From D towards DQG, one inequality at a time: nitrosamine (H₂NNO), (8e, 8o)

The model geometry is planar Cs, with these bond lengths in Å: N1–N2 1.32; N2–O 1.20; N1–H1 1.02; N1–H2 1.01. Angles: O–N2–N1 115°, H1–N1–N2 120°, H2–N1–N2 118°. Dihedral: H1–N1–N2–O 0°. H is the Coulomb Hamiltonian of 8 electrons in the 8 natural orbitals of a ¹A′ CASSCF/cc-pVDZ solution, with 8 inner orbitals (7 a′, 1 a″) kept full. This finite model is defined by its integrals in double precision, and its lower bounds say nothing about the continuum.

Orbitals (Cs labels; main atomic weights):
1 (a′): σ(N–N, N–H); N1 2s 60%, N2 2p 14%
2 (a′): σ(N1–N2, N1–H2); N1 2p 58%, H2 1s 24%
3 (a′): σ(N1–N2, N1–H1); N1 2p 54%, H1 1s 24%
4 (a″): π(N2–O); O 2p 64%, N2 2p 30%
5 (a″): π*(N1–N2, N2–O); N2 2p 54%, O 2p 35%
6 (a′): σ*(N–N, N–H); H1 1s 28%, N1 2p 27%, N2 2p 16%
7 (a′): σ*(N1–N2, N1–H1); N1 2p 32%, N2 2p 21%, N 2s 17%
8 (a′): σ*(N–H); H2 1s 37%, H1 1s 19%, N1 2s 17%

The determinant Φ with occupations |22220000⟩ lies at −184.8423 hartree. E is H's lowest singlet eigenvalue, in millihartree (mEh) from there, and −E will be called the correlation energy. Starting from the D lower bound, how much does each short violated inequality of type Q or G buy?

Energy bounds are rounded outwards (lower ones down, upper ones up). The gaps and percentages that follow come from the printed numbers.

⟨H⟩ is linear in the one- and two-electron density matrices (the moments), so its minimum under conditions that every state obeys is a lower bound, here certified in interval arithmetic. The minimizing moments are called the optimum. With annihilators a, occupations n = a†a and their total N, ⟨B†B⟩ ≥ 0 for any linear combination B of monomials aa (D), a†a† (Q) or a†a (G). The moments are spin-invariant, and obey the sum rules ⟨X(N − 8)⟩ = ⟨XS_z⟩ = 0 for X = 1 or a†a.

Full CI (924 ¹A′ functions) gives a state Ψ with the leading weights |22220000⟩ 0.930, |22202000⟩ 0.042, |21120110⟩ 0.0033, |22020020⟩ 0.0024, |20220002⟩ 0.0016, |20220200⟩ 0.0016 and occupations 1.987, 1.979, 1.978, 1.912, 0.088, 0.019, 0.019, 0.018. Ψ proves E ≤ −108.25 and is numerically exact, so a lower bound's gap to that is its own slack. D gives E ≥ −3979.5, a gap of 3576% of the correlation energy, and DQG gives E ≥ −117.24 (8.3%, in 0.7 s). Each step below finds a few monomials that expose a violation in the last optimum, imposes the condition on all their combinations (a small block of its matrix), and minimizes again. Progress is given as a share of the way from D to DQG. Moments are uncertified, and those of the D optimum include the occupations 3.151, 0.445, 0.047, 3.565, 0.435, 0.007, 0.029, 0.322.

Step 1. The optimum violates G on orbitals 1 [σ(N–N, N–H)] and 4 [π(N2–O)]. For B = a†₄↑a₁↓, B†B = n₁↓(1−n₄↑) = n₁↓ − n₁↓n₄↑ has the mean 0.044 in Ψ, but −4.069 in that optimum. Then E ≥ −3945.6, up by 33.9, and 0.9% of the way.

Step 2. The optimum violates G on orbitals 1 [σ(N–N, N–H)], 2 [σ(N1–N2, N1–H2)] and 3 [σ(N1–N2, N1–H1)]. Take B₁ = a†₂↑a₁↑ and B₂ = a†₃↑a₁↑.
rounded mean of | Ψ | after step 1
B₁†B₁ = n₁↑(1−n₂↑) = n₁↑ − n₁↑n₂↑ | 0.010 | 0.039
B₂†B₂ = n₁↑(1−n₃↑) = n₁↑ − n₁↑n₃↑ | 0.010 | −0.112
B₁†B₂ = −n₁↑a†₃↑a₂↑ | 0.000 | −1.776
The last column's −0.112 for B₂ is already impossible, and the cross term makes it worse. For B = B₁ + B₂, ⟨B†B⟩ = 0.039 − 0.112 − 2×1.776 = −3.625, against 0.020 in Ψ. Then E ≥ −3692.6, up by 253.0, and 7.4% of the way.

Step 3. The optimum violates G on orbitals 1 [σ(N–N, N–H)] and 3 [σ(N1–N2, N1–H1)]. Take B₁ = a†₃↑a₁↓ and B₂ = a†₁↑a₃↓.
rounded mean of | Ψ | after step 2
B₁†B₁ = n₁↓(1−n₃↑) = n₁↓ − n₁↓n₃↑ | 0.009 | 1.023
B₂†B₂ = (1−n₁↑)n₃↓ = n₃↓ − n₁↑n₃↓ | 0.004 | −0.213
B₁†B₂ = a†₁↓a₃↑a†₁↑a₃↓ = −a†₁↑a†₁↓a₃↓a₃↑ | −0.003 | 1.508
The last column's −0.213 for B₂ is already impossible, and the cross term makes it worse. For B = B₁ − B₂, ⟨B†B⟩ = 1.023 − 0.213 − 2×1.508 = −2.206, against 0.019 in Ψ. Then E ≥ −3499.6, up by 193.0, and 12% of the way.

Step 4. The optimum violates G on orbitals 1 [σ(N–N, N–H)], 4 [π(N2–O)] and 5 [π*(N1–N2, N2–O)]. Take B₁ = a†₄↑a₁↓ and B₂ = a†₅↑a₁↓.
rounded mean of | Ψ | after step 3
B₁†B₁ = n₁↓(1−n₄↑) = n₁↓ − n₁↓n₄↑ | 0.044 | 0.000
B₂†B₂ = n₁↓(1−n₅↑) = n₁↓ − n₁↓n₅↑ | 0.950 | −0.240
B₁†B₂ = −n₁↓a†₅↑a₄↑ | 0.000 | −1.627
The last column's −0.240 for B₂ is already impossible, and the cross term makes it worse. For B = B₁ + B₂, ⟨B†B⟩ = 0.000 − 0.240 − 2×1.627 = −3.494, against 0.994 in Ψ. Then E ≥ −3375.0, up by 124.6, and 16% of the way.

Step 5. The optimum violates G on orbital 1 [σ(N–N, N–H)]. For B = a†₁↑a₁↓, B†B = (1−n₁↑)n₁↓ = n₁↓ − n₁↑n₁↓ has the mean 0.005 in Ψ, but −1.387 in that optimum. Then E ≥ −3204.4, up by 170.6, and 20% of the way.

Step 6. The optimum violates G on orbitals 1 [σ(N–N, N–H)] and 5 [π*(N1–N2, N2–O)]. For B = a†₁↑a₅↓, B†B = (1−n₁↑)n₅↓ = n₅↓ − n₁↑n₅↓ has the rounded mean 0.000 in Ψ, but −0.767 in that optimum. Then E ≥ −3150.6, up by 53.8, and 21% of the way.

Step 7. The optimum violates G on orbitals 1 [σ(N–N, N–H)] and 4 [π(N2–O)]. For B = a†₁↑a₄↑, B†B = (1−n₁↑)n₄↑ = n₄↑ − n₁↑n₄↑ has the mean 0.006 in Ψ, but −0.603 in that optimum. Then E ≥ −3102.8, up by 47.8, and 23% of the way.

Step 8. The optimum violates G on orbitals 1 [σ(N–N, N–H)], 2 [σ(N1–N2, N1–H2)] and 4 [π(N2–O)]. Take B₁ = a†₂↑a₄↓ and B₂ = a†₁↑a₄↓.
rounded mean of | Ψ | after step 7
B₁†B₁ = (1−n₂↑)n₄↓ = n₄↓ − n₂↑n₄↓ | 0.010 | −0.068
B₂†B₂ = (1−n₁↑)n₄↓ = n₄↓ − n₁↑n₄↓ | 0.006 | −0.192
B₁†B₂ = −n₄↓a†₁↑a₂↑ | 0.000 | −0.893
The last column's −0.192 for B₂ is already impossible, and the cross term makes it worse. For B = B₁ + B₂, ⟨B†B⟩ = −0.068 − 0.192 − 2×0.893 = −2.046, against 0.016 in Ψ. Then E ≥ −3017.0, up by 85.8, and 25% of the way.

Step 9. The optimum violates G on orbitals 3 [σ(N1–N2, N1–H1)] and 4 [π(N2–O)]. For B = a†₄↑a₃↓, B†B = n₃↓(1−n₄↑) = n₃↓ − n₃↓n₄↑ has the mean 0.043 in Ψ, but −1.151 in that optimum. Then E ≥ −2884.2, up by 132.8, and 28% of the way.

Step 10. The optimum violates G on orbitals 1 [σ(N–N, N–H)] and 2 [σ(N1–N2, N1–H2)]. Take B₁ = a†₂↓a₁↓ and B₂ = a†₁↑a₂↑.
rounded mean of | Ψ | after step 9
B₁†B₁ = n₁↓(1−n₂↓) = n₁↓ − n₁↓n₂↓ | 0.010 | 0.054
B₂†B₂ = (1−n₁↑)n₂↑ = n₂↑ − n₁↑n₂↑ | 0.006 | −0.164
B₁†B₂ = a†₁↓a₂↓a†₁↑a₂↑ = a†₁↑a†₁↓a₂↓a₂↑ | 0.002 | −0.723
The last column's −0.164 for B₂ is already impossible, and the cross term makes it worse. For B = B₁ + B₂, ⟨B†B⟩ = 0.054 − 0.164 − 2×0.723 = −1.556, against 0.020 in Ψ. Then E ≥ −2822.4, up by 61.8, and 30% of the way.

Some later steps, taken in the same way:
step | type | the block's lowest eigenvalue | E ≥ | of the way | gap over −E
15 | G | −0.53 | −2458.4 | 39% | 2171%
20 | Q | −0.43 | −2070.8 | 49% | 1813%
30 | Q | −0.28 | −1711.1 | 59% | 1481%
40 | G | −0.23 | −1546.9 | 63% | 1329%

At step 10, withdrawing the block of step 1, 2, 3, 4, 5, 6, 7, 8, 9 or 10 would cost under 0.1, 101.1, 64.1, 1.6, 13.8, 39.3, 6.1, 218.2, 115.7 or 61.8 mEh. After step 40, the whole matrices still have an eigenvalue of −0.84 in Q and −3.5 in G.